The Jordan–Wigner solution of the XY model on a pentagon

Each site has a spin ½ with Pauli matrices X, Y, Z, and a string is a product of these. Enclose the lowest eigenvalue E₀ of
  H = −X₁X₂ − X₂X₃ − 2X₃X₄ + 2X₄X₅ − 2X₁X₅ + 2Y₁Y₂ + 2Y₂Y₃ + 2Y₃Y₄ − Y₄Y₅ + 2Y₁Y₅

Bounds, including intermediate ones, are rounded outwards (lower ones down, upper ones up). Percentages come from the rounded numbers as printed.

Let aⱼ = Z₁⋯Zⱼ₋₁Xⱼ and bⱼ = Z₁⋯Zⱼ₋₁Yⱼ, which all anticommute and square to 1. The parity Π = Z₁Z₂Z₃Z₄Z₅ commutes with H. Then X₁X₂ = ia₂b₁, X₂X₃ = ia₃b₂, X₃X₄ = ia₄b₃, X₄X₅ = ia₅b₄, X₁X₅ = −ia₁b₅Π, Y₁Y₂ = ia₁b₂, Y₂Y₃ = ia₂b₃, Y₃Y₄ = ia₃b₄, Y₄Y₅ = ia₄b₅, Y₁Y₅ = −ia₅b₁Π. So H = Σ Mⱼₖ iaⱼbₖ in each sector. Rotating the a's and the b's separately makes M diagonal, so the levels are Σ ±ε over its singular values ε. The level −Σε has Π = sign det M, and each change of a sign flips Π.

For Π = 1, M = [[0, 2, 0, 0, 2], [−1, 0, 2, 0, 0], [0, −1, 0, 2, 0], [0, 0, −2, 0, −1], [−2, 0, 0, 2, 0]] and MMᵀ = [[8, 0, −2, −2, 0], [0, 5, 0, −4, 2], [−2, 0, 5, 0, 4], [−2, −4, 0, 5, 0], [0, 2, 4, 0, 8]], with characteristic polynomial x⁵ − 31x⁴ + 335x³ − 1445x² + 1972x − 64 = (x² − 9x + 16)(x³ − 22x² + 121x − 4). Its roots x = ε² give
  0.18 < ε < 0.19, where x³ − 22x² + 121x − 4 goes from about −0.10 to 0.34
  3.22 < ε < 3.23, where it goes from about 0.14 to −0.64
  3.4 < ε < 3.41, where it goes from about −0.37 to 0.59
  ε² = 9/2 − √17/2, so 1.561 < ε < 1.562
  ε² = 9/2 + √17/2, so 2.561 < ε < 2.562
As det M = 8, no mode need be excited. The lowest level is at least −0.19 − 1.562 − 2.562 − 3.23 − 3.41 = −10.954 and at most −10.922.

For Π = −1, M = [[0, 2, 0, 0, −2], [−1, 0, 2, 0, 0], [0, −1, 0, 2, 0], [0, 0, −2, 0, −1], [2, 0, 0, 2, 0]] and MMᵀ = [[8, 0, −2, 2, 0], [0, 5, 0, −4, −2], [−2, 0, 5, 0, 4], [2, −4, 0, 5, 0], [0, −2, 4, 0, 8]], with characteristic polynomial x⁵ − 31x⁴ + 335x³ − 1445x² + 1972x − 64 = (x² − 9x + 16)(x³ − 22x² + 121x − 4). Its roots x = ε² give
  0.18 < ε < 0.19, where x³ − 22x² + 121x − 4 goes from about −0.10 to 0.34
  3.22 < ε < 3.23, where it goes from about 0.14 to −0.64
  3.4 < ε < 3.41, where it goes from about −0.37 to 0.59
  ε² = 9/2 − √17/2, so 1.561 < ε < 1.562
  ε² = 9/2 + √17/2, so 2.561 < ε < 2.562
As det M = −8, no mode need be excited. The lowest level is at least −0.19 − 1.562 − 2.562 − 3.23 − 3.41 = −10.954 and at most −10.922.

So −10.954 ≤ E₀ ≤ −10.922, and these bounds do not separate the two parities. The term-by-term bound, −17, is 55% deeper than this lower bound.